H in a magnetic field of 1.5 and in a tube of radius 2, m = −1, odd in z: a lower bound from the local energy, built term by term

An electron moves at distance r from a charge 1 fixed at the origin, and at distance ρ from the z axis. A magnetic field of strength 1.5 is parallel to z. In the symmetric gauge, and with spin left out, it adds 1.5²/8 times the squared distance from the axis, and 1.5/2 times the angular momentum about it. A hard wall confines it to ρ ≤ 2. E is the lowest level with angular momentum −1 about the z axis that is odd in z. In atomic units
  H = −∇²/2 + V, with V = −1/r − 3/4 + 9ρ²/32.
A large variational calculation gives E ≈ 1.18168 (computed). The task is to prove a lower bound without a basis set.

The configurations are 0 ≤ ρ ≤ r with ρ ≤ 2. The lowest state is unique and has no nodes beyond those that its symmetry forces, so it is χ times a function of r and ρ, where χ = (x − iy)z. As ∇²χ = 0, ∇²(χf) = χΔf, where Δf = ∇²f + 2∇χ·∇f/χ. Then
  |∇r|² = 1, |∇ρ|² = 1, ∇r·∇ρ = ρ/r, Δr = 6/r, Δρ = 3/ρ.

The local energy of φ = χ exp(−S) is
  W = Hφ/φ = V + ΔS/2 − |∇S|²/2.
For any state ψ of this form, integration by parts gives ⟨ψ|H − W|ψ⟩ = ∫|∇ψ − ψ∇φ/φ|²/2 ≥ 0, so E ≥ inf W (Barta's inequality). Here S must be finite inside the region. It may have cusps, but no kink across a surface, which would add a delta function to W. W is concave in the coefficients of S, so optimizing them is a convex problem with one constraint for each configuration, and only a few constraints are active. Adding a multiple of f to S changes W at the rate Δf/2 − ∇S·∇f. It can raise the best bound by at most its coefficient times the sum of these rates, weighted by the active constraints' Lagrange multipliers. Limits are for ε → 0⁺. Where W diverges, the constraint is that its leading coefficient is not negative, and the rates are those of that coefficient. The rates use the printed coefficients. Multipliers and optimized values are only computed. The multipliers add up to 1, apart from those where W diverges, and negligible ones are left out. “Proved” means that W ≥ the bound, with its denominators cleared, was verified rigorously for all configurations by Bernstein subdivision. Proved bounds are rounded down, and the gaps and their percentages come from the bounds and E as printed.

Start with S = αr + β ln(4 − ρ²), for which
  W = (3α − 1)/r − α²/2 − 3/4 + 9ρ²/32 − 4β/(4 − ρ²) + 2αβρ²/(r(4 − ρ²)) − 2(β² + β)ρ²/(4 − ρ²)².
With β = −1 and α = 0.4, E ≥ 0.17 is proved, which leaves a gap of 1.0 to the computed E.
At the optimum, the active constraints are:
  (1) r = 5, ρ = 0 (along the axis): W = −α²/2 + 3α/5 − β − 19/20, multiplier 0.56
  (2) r = 1/ε, ρ = 0 (far away, along the axis): W → −α²/2 − β − 3/4, multiplier 0.44
  (3) r = 2, ρ = 2 − ε (at the wall, perpendicular to the axis): ε²W → −β²/2 − β/2, multiplier 2
Constraint (1) lies on ρ = 0, where
  W = (3α − 1)/r − α²/2 − β − 3/4.

Each new term comes from a scan of simple ones, with constants sized from the variational wave function. Every candidate in turn is added, with all the coefficients roughly optimized, and one is picked by how much of the gap it closes, with a penalty for a long Δf. The other candidates shown are sampled afterwards, favouring those that gain, but leaving out any that beat it or nearly tie. Pairs of the candidates shown are tried too, though some may be skipped. A pair is kept only if it looks clearly better than those tried that include the term picked and have no tiny coefficient. The search also tries dropping a term that it added earlier, or changing any constant in it. These tries are reported only when they are adopted.

Round 1. About 80 candidates are tried for a term γf, including these:
  f = ln(1 + ρ), Δf = 3/(ρ(1 + ρ)) − 1/(1 + ρ)². It makes εW → 3γ/2 at r = 5 + ε, ρ = ε, so γ ≥ 0.
  f = ln(3 + ρ²), Δf = 8/(3 + ρ²) − 4ρ²/(3 + ρ²)².
  f = ln(3 + ρ), Δf = 3/(ρ(3 + ρ)) − 1/(3 + ρ)². It makes εW → γ/2 at r = 5 + ε, ρ = ε, so γ ≥ 0.
  f = r²ρ²/(3 + r²), Δf = 8r²/(3 + r²) + 22ρ²/(3 + r²) − 30r²ρ²/(3 + r²)² + 8r⁴ρ²/(3 + r²)³.
  f = ρ²/(r(1 + r)), Δf = 8/(r(1 + r)) − 8ρ²/(r³(1 + r)) − 8ρ²/(r²(1 + r)²) + 2ρ²/(r(1 + r)³).
  f = ρ⁴/(3 + r²), Δf = 24ρ²/(3 + r²) − 30ρ⁴/(3 + r²)² + 8r²ρ⁴/(3 + r²)³.
With all the coefficients optimized again:
  f | rates at (1), (2), (3) | weighted sum | best γ | bound
  ln(1 + ρ) | +∞, +∞, 0 | +∞ | 0.77 | 0.85
  ln(3 + ρ²) | 1.3, 1.3, 0 | 1.3 | 0.66 | 0.96
  ln(3 + ρ) | +∞, +∞, 0 | +∞ | 1.5 | 0.89
  r²ρ²/(3 + r²) | 3.6, 4, 0 | 3.8 | 0.32 | 1.03
  ρ²/(r(1 + r)) | 0.13, 0, 0 | 0.073 | no gain (meaning under about 1% of what is left to gain)
  ρ⁴/(3 + r²) | 0, 0, 0 | 0 | no gain
Keep r²ρ²/(3 + r²), so that S = αr + β ln(4 − ρ²) + γr²ρ²/(3 + r²).
With γ = 0.317, β = −0.76 and α = 0.7, E ≥ 1.031 is proved, which leaves a gap of 0.15.
At the optimum, the active constraints are:
  (1) r = 1.73, ρ = 0 (along the axis): multiplier 0.53
  (2) r = 2.96, ρ = 1.53 (at 31° to the axis): multiplier 0.23
  (3) r = 1.71, ρ = 1.71 (perpendicular to the axis): multiplier 0.14
  (4) r = 1/ε, ρ = 0 (far away, along the axis): W → −α²/2 − β + 4γ − 3/4, multiplier 0.1
Constraint (3) lies on r = ρ, where
  W = (3α − 1)/ρ − 3/4 + 9ρ²/32 + 15γρ²/(3 + ρ²) − 15γρ⁴/(3 + ρ²)² + 4γρ⁶/(3 + ρ²)³ − 4β/(4 − ρ²) − 2βρ²/(4 − ρ²)² − (α + 4γρ³/(3 + ρ²) − 2γρ⁵/(3 + ρ²)² − 2βρ/(4 − ρ²))²/2.

Round 2. About 70 candidates are tried for a term δf, including these:
  f = ρ³/r, Δf = 15ρ/r − 10ρ³/r³.
  f = ρ⁴/r, Δf = 24ρ²/r − 12ρ⁴/r³.
  f = ρ⁴/(10 + r)⁴, Δf = 24ρ²/(10 + r)⁴ − 56ρ⁴/(r(10 + r)⁵) + 20ρ⁴/(10 + r)⁶.
  f = ρ⁴/(10 + r²), Δf = 24ρ²/(10 + r²) − 30ρ⁴/(10 + r²)² + 8r²ρ⁴/(10 + r²)³.
With all the coefficients optimized again:
  f | rates at (1), (2), (3), (4) | weighted sum | best δ | bound
  ρ³/r | 0, −2.1, −11, 0 | −2.0 | −0.064 | 1.090
  ρ⁴/r | 0, −2.9, −24, 0 | −4.0 | −0.032 | 1.126
  ρ⁴/(10 + r)⁴ | 0, −0.00031, −0.0023, 0 | −0.00039 | −290 | 1.122
  ρ⁴/(10 + r²) | 0, −0.47, −3.4, 0 | −0.58 | −0.19 | 1.122
Keep ρ⁴/r, so that S = αr + β ln(4 − ρ²) + γr²ρ²/(3 + r²) + δρ⁴/r.
With δ = −0.033, γ = 0.283, β = −0.976 and α = 0.647, E ≥ 1.124 is proved, which leaves a gap of 0.058.
At the optimum, the active constraints are:
  (1) r = 2.77, ρ = 1.17 (at 25° to the axis): multiplier 0.73
  (2) r = 1.64, ρ = 0 (along the axis): W = −α²/2 + 75α/41 − β + 1681γ/889 − 223/164, multiplier 0.23
  (3) r = 8.38, ρ = 1.78 (at 12° to the axis): multiplier 0.02
  (4) r = 1.86, ρ = 1.86 (perpendicular to the axis): multiplier 0.02

Round 3. About 70 candidates are tried for a term ηf, including these:
  f = ln(30 + r²), Δf = 14/(30 + r²) − 4r²/(30 + r²)².
  f = ρ⁴/r², Δf = 24ρ²/r² − 22ρ⁴/r⁴.
  f = ln(10 + r²), Δf = 14/(10 + r²) − 4r²/(10 + r²)².
  f = ρ²/(3 + r²), Δf = 8/(3 + r²) − 22ρ²/(3 + r²)² + 8r²ρ²/(3 + r²)³.
  f = ρ²/(r(1 + r)).
With all the coefficients optimized again:
  f | rates at (1), (2), (3), (4) | weighted sum | best η | bound
  ln(30 + r²) | −0.0084, 0.14, −0.23, −0.67 | 0.0081 | 0.55 | 1.128
  ρ⁴/r² | 0.70, 0, −1.1, −28 | −0.071 | no gain
  ln(10 + r²) | −0.044, 0.35, −0.30, −1.7 | 0.0084 | 0.23 | 1.127
  ρ²/(3 + r²) | 0.016, 0.70, −0.19, −2.2 | 0.12 | 0.19 | 1.138
  ρ²/(r(1 + r)) | 0.025, 0.92, −0.17, −1.4 | 0.20 | 0.17 | 1.146
Some of their pairs, including the one that looked best, as ηf + ζg:
  f | g | best η, ζ | bound
  ρ⁴/r² | ρ²/(r(1 + r)) | −0.027, 0.22 | 1.146
  ln(30 + r²) | ρ²/(3 + r²) | 1.3, 0.32 | 1.159
  ln(30 + r²) | ρ²/(r(1 + r)) | 0.81, 0.13 | 1.154
  ρ²/(3 + r²) | ρ²/(r(1 + r)) | −0.031, 0.18 | 1.146
Keep ln(30 + r²) and ρ²/(3 + r²), so that S = αr + β ln(4 − ρ²) + γr²ρ²/(3 + r²) + δρ⁴/r + η ln(30 + r²) + ζρ²/(3 + r²).
With ζ = 0.3, η = 1.2, δ = −0.03, γ = 0.262, β = −0.983 and α = 0.41, E ≥ 1.158 is proved, which leaves a gap of 0.024.
At the optimum, the active constraints are:
  (1) r = 2.61, ρ = 1.25 (at 29° to the axis): multiplier 0.74
  (2) r = 1.11, ρ = 0.57 (at 31° to the axis): multiplier 0.15
  (3) r = 10, ρ = 0 (along the axis): multiplier 0.09
  (4) r = 1.86, ρ = 1.86 (perpendicular to the axis): multiplier 0.02

Round 4. About 70 candidates are tried for a term κf, including these:
  f = rρ²/(3 + r²), Δf = 8r/(3 + r²) + 10ρ²/(r(3 + r²)) − 26rρ²/(3 + r²)² + 8r³ρ²/(3 + r²)³.
  f = ρ²/(10 + r²), Δf = 8/(10 + r²) − 22ρ²/(10 + r²)² + 8r²ρ²/(10 + r²)³.
  f = ρ⁴/(10 + r), Δf = 24ρ²/(10 + r) − 14ρ⁴/(r(10 + r)²) + 2ρ⁴/(10 + r)³.
  f = ρ⁴/r².
  f = rρ²/(10 + r²), Δf = 8r/(10 + r²) + 10ρ²/(r(10 + r²)) − 26rρ²/(10 + r²)² + 8r³ρ²/(10 + r²)³.
  f = ρ²/(10 + r)², Δf = 8/(10 + r)² − 20ρ²/(r(10 + r)³) + 6ρ²/(10 + r)⁴.
One more from the sample is left out, because its weighted sum of rates is unreliable.
With all the coefficients optimized again:
  f | rates at (1), (2), (3), (4) | weighted sum | best κ | bound
  rρ²/(3 + r²) | −0.15, 0.92, 0.39, −7.2 | −0.082 | −0.19 | 1.1695
  ρ²/(10 + r²) | −0.036, 0.26, 0.036, −1.5 | −0.014 | −1.0 | 1.1690
  ρ⁴/(10 + r) | 0.38, 0.30, 0, −13 | 0.066 | 0.028 | 1.1595
  ρ⁴/r² | 0.53, 2.1, 0, −28 | 0.15 | 0.017 | 1.1597
  rρ²/(10 + r²) | −0.069, 0.39, 0.36, −4.2 | −0.044 | −0.26 | 1.1686
  ρ²/(10 + r)² | −0.0031, 0.024, 0.01, −0.16 | −0.00099 | −10 | 1.1683
Keep rρ²/(3 + r²), so that S = αr + β ln(4 − ρ²) + γr²ρ²/(3 + r²) + δρ⁴/r + η ln(30 + r²) + ζρ²/(3 + r²) + κrρ²/(3 + r²).
With κ = −0.19, ζ = 0.54, η = 1.33, δ = −0.024, γ = 0.288, β = −0.9753 and α = 0.4076, E ≥ 1.1692 is proved, which leaves a gap of 0.012.
The search went further, but those steps are left out, as each gained little or was not proved.

In all, S = 0.4076r − 0.9753 ln(4 − ρ²) + 0.288r²ρ²/(3 + r²) − 0.024ρ⁴/r + 1.33 ln(30 + r²) + 0.54ρ²/(3 + r²) − 0.19rρ²/(3 + r²)
gives E ≥ 1.1692. The gap is 1.2% of the first one. Optimized, all the terms give 1.1695, and leaving out one that was added earlier would give:
  without r²ρ²/(3 + r²): 0.19
  without ρ⁴/r: 1.104
  without ln(30 + r²): 1.142
  without ρ²/(3 + r²): 1.136